Lehmann's bounds on two ¹Σ⁺ and two ³Σ⁺ levels of two electrons on three charges 3/2 (line with spacings R and 2R, R = 2 bohr)

Two electrons move in the continuum around fixed point charges: X(1), X(2) and X(3) lie on a line in that order, with spacings R and 2R, where R = 2. In atomic units Ĥ = h₁ + h₂ + 1/r₁₂, with h = −∇²/2 − (3/2)/r_X(1) − (3/2)/r_X(2) − (3/2)/r_X(3). Energies omit the Coulomb energy among the centres, (9/4)/2 + (9/4)/4 + (9/4)/6 = 2.0625. The point group is C∞v, of whose rotations about the z axis only multiples of 45° are used to sort the states. In each of the sectors ¹Σ⁺ (totally symmetric) and ³Σ⁺, the levels are E₀ ≤ E₁ ≤ …, with each multiplet counted once. Enclose the lowest few together.

Energy bounds are rounded outwards (lower ones and ρ down, upper ones up), and certified gaps are rounded up. Heights above E₀ and their percentages come from the printed bounds.

The states of h below −0.49 are counted by the eigenvalues above 1 of its Birman–Schwinger kernel. Expanding that in 1518 Sturmians, with a bound on the rest, shows that eigenvalue number 27 is at most 0.991, so there are only 26: 10×σ + 5×π + 2×δ + φ. Gaussian orbitals |i⟩ approximate those, and 4×σ + 3×π more allow for correlation. Bounds on their residuals prove h ≥ Σ eᵢ|i⟩⟨i| − 0.49(1 − P), where P projects on all 36. These are the main ones used below, with their radius about the centre of charge, their mean inverse distance from each kind of centre (which shows where they sit) and their e:

orbital | √⟨r²⟩ | ⟨1/r_X(1)⟩ | ⟨1/r_X(2)⟩ | ⟨1/r_X(3)⟩ | e
1σ | 1.91 | 0.90 | 1.18 | 0.22 | −2.3696
2σ | 2.40 | 1.17 | 0.92 | 0.23 | −1.9001
3σ | 3.40 | 0.19 | 0.28 | 1.46 | −1.7583
4σ | 2.8 | 0.31 | 0.52 | 0.42 | −1.0846
5σ | 3.4 | 0.45 | 0.40 | 0.24 | −0.9140

Without repulsion a configuration has its bare energy, the sum of its e. A state with an electron outside P is only known to lie above −2.3696 − 0.49 = −2.8596, a ceiling on every bound from these orbitals. Bazley's projection restores part of the repulsion: by Cauchy–Schwarz, 1/r₁₂ is at least the operator that is (Q r₁₂ Q)⁻¹ on a set Q of configurations and 0 elsewhere, so that replacement lowers every level.

Alone in Q, a configuration is lifted by 1/⟨r₁₂⟩, which is less than its true ⟨1/r₁₂⟩, while the others stay at their bare energies. The lowest few are:

sector | configuration | bare | ⟨r₁₂⟩ | bare + 1/⟨r₁₂⟩ | ⟨1/r₁₂⟩
¹Σ⁺ | (1σ)² | −2.3696 − 2.3696 = −4.7392 | 1.649 | −4.13 | 0.812
¹Σ⁺ | 1σ 2σ | −2.3696 − 1.9001 = −4.2697 | 1.462 | −3.59 | 0.959
¹Σ⁺ | 1σ 3σ | −2.3696 − 1.7583 = −4.1279 | 4.737 | −3.92 | 0.242
¹Σ⁺ | (2σ)² | −1.9001 − 1.9001 = −3.8002 | 2.085 | −3.32 | 0.729
¹Σ⁺ | 2σ 3σ | −1.9001 − 1.7583 = −3.6584 | 4.912 | −3.45 | 0.262
³Σ⁺ | 1σ 2σ | −2.3696 − 1.9001 = −4.2697 | 2.387 | −3.85 | 0.477
³Σ⁺ | 1σ 3σ | −2.3696 − 1.7583 = −4.1279 | 4.753 | −3.92 | 0.228
³Σ⁺ | 2σ 3σ | −1.9001 − 1.7583 = −3.6584 | 5.183 | −3.47 | 0.213
³Σ⁺ | 1σ 4σ | −2.3696 − 1.0846 = −3.4542 | 3.343 | −3.16 | 0.357
³Σ⁺ | 1σ 5σ | −2.3696 − 0.9140 = −3.2836 | 3.222 | −2.97 | 0.368

That projection supplies a ρ ≤ Eₙ. Take the lowest n Ritz functions ψ of K correlated Gaussians, with upper bounds λ and residuals r = (Ĥ − λ)ψ. If their matrix of (Ĥ − x)(Ĥ − ρ) has k negative eigenvalues, then at least k levels lie between x and ρ, so Eₙ₋ₖ > x. That is Lehmann's bound. Even with half its kinetic energy, h is certified to stay above −4. So with T the electrons' kinetic energy and any s > 0, Ĥ + c ≥ (T + s)/2 for c = 8 + s/2. Dividing the product by Ĥ + c gives a weighted bound, in which (ρ + c)μ takes the place of ‖r‖² when x is near λ, for a certified μ ≥ 2⟨r|(T + s)⁻¹|r⟩. For comparison, "one by one" estimates the gap from applying that to single functions from the top down, each taking as its ρ the better of the result for the level above and Bazley's bound on it.

¹Σ⁺ has 14·15/2 (σ⊗σ) + 8·9/2 (π⊗π) + 2·3/2 (δ⊗δ) + 1·2/2 (φ⊗φ) = 145 configurations. With Q made from the lowest orbitals:

orbitals | size of Q | E₀ ≥ | E₁ ≥ | E₂ ≥
1 | 1 | −4.2697 | −4.1327 | −4.1279
2 | 3 | −4.1279 | −4.1179 | −3.6584
3 | 6 | −4.1171 | −3.9181 | −3.5479
5 | 7 | −4.1135 | −3.9181 | −3.5476
7 | 16 | −4.1025 | −3.9157 | −3.5388
12 | 25 | −4.0995 | −3.9153 | −3.5293
18 | 47 | −4.0952 | −3.9148 | −3.5238
26 | 74 | −4.0942 | −3.9145 | −3.5211
31 | 98 | −4.0874 | −3.9142 | −3.5035
36 | 145 | −4.0707 | −3.9138 | −3.4823

Take n = 2, ρ = −3.483, s = 2 and c = 9. In brackets is each Ritz value's gap to its weighted lower bound, with both rounded outwards:

K | λ₀ | λ₁ | seconds
8 | −3.972 (1.677) | −3.804 (1.260) | 0.2
16 | −4.009 (0.540) | −3.880 (0.590) | 0.3
32 | −4.035 (0.105) | −3.899 (0.146) | 0.8
64 | −4.039 (0.016) | −3.903 (0.023) | 1.9
128 | −4.0400 (0.0016) | −3.9038 (0.0023) | 5.4
256 | −4.04010 (0.00013) | −3.90394 (0.00023) | 20

At K = 256, the certified gaps compare with the estimates from the matrix's diagonal alone:

level | ‖r‖²/(ρ − λ) | unweighted gap | μ(ρ + c)/(ρ − λ) | weighted gap | one by one
E₀ | 0.0692/0.55710 ≈ 0.12 | 0.13 | 1.27×10⁻⁵·5.517/0.55710 ≈ 0.00013 | 0.00013 | 0.00048
E₁ | 0.0970/0.42094 ≈ 0.23 | 0.24 | 1.65×10⁻⁵·5.517/0.42094 ≈ 0.00022 | 0.00023 | 0.00022

level | leading configurations (uncertified) | best enclosure | height above E₀
E₀ | (1σ)² 89%, (2σ)² 5% | [−4.04023, −4.04010] | —
E₁ | 1σ 3σ 93% | [−3.90417, −3.90394] | [0.13593, 0.13629] (±0.13%)

³Σ⁺ has 14·13/2 (σ⊗σ) + 8·7/2 (π⊗π) + 2·1/2 (δ⊗δ) = 120 configurations. With Q made from the lowest orbitals:

orbitals | size of Q | E₀ ≥ | E₁ ≥ | E₂ ≥
2 | 1 | −4.1279 | −3.8508 | −3.6584
3 | 3 | −3.9229 | −3.8345 | −3.4557
7 | 10 | −3.9211 | −3.8270 | −3.4508
12 | 16 | −3.9207 | −3.8222 | −3.4497
18 | 34 | −3.9201 | −3.8198 | −3.4488
26 | 56 | −3.9199 | −3.8180 | −3.4482
31 | 77 | −3.9195 | −3.8110 | −3.4477
36 | 120 | −3.9190 | −3.8036 | −3.4469

Take n = 2, ρ = −3.447, s = 2 and c = 9. In brackets is each Ritz value's gap to its weighted lower bound, with both rounded outwards:

K | λ₀ | λ₁ | seconds
8 | −3.830 (1.702) | −3.712 (1.480) | 0.2
16 | −3.891 (0.532) | −3.762 (0.541) | 0.5
32 | −3.905 (0.106) | −3.782 (0.148) | 1.1
64 | −3.9092 (0.0135) | −3.786 (0.020) | 2.4
128 | −3.9097 (0.0013) | −3.7871 (0.0020) | 6.4
256 | −3.90974 (0.00015) | −3.78723 (0.00020) | 23

At K = 256, the certified gaps compare with the estimates from the matrix's diagonal alone:

level | ‖r‖²/(ρ − λ) | unweighted gap | μ(ρ + c)/(ρ − λ) | weighted gap | one by one
E₀ | 0.0779/0.46274 ≈ 0.17 | 0.17 | 1.13×10⁻⁵·5.553/0.46274 ≈ 0.00014 | 0.00015 | 0.00048
E₁ | 0.0825/0.34023 ≈ 0.24 | 0.25 | 1.21×10⁻⁵·5.553/0.34023 ≈ 0.00020 | 0.00020 | 0.00020

level | leading configurations (uncertified) | best enclosure | height above E₀
E₀ | 1σ 3σ 89%, 1σ 2σ 9% | [−3.90989, −3.90974] | —
E₁ | 1σ 2σ 88%, 1σ 3σ 9% | [−3.78743, −3.78723] | [0.12231, 0.12266] (±0.14%)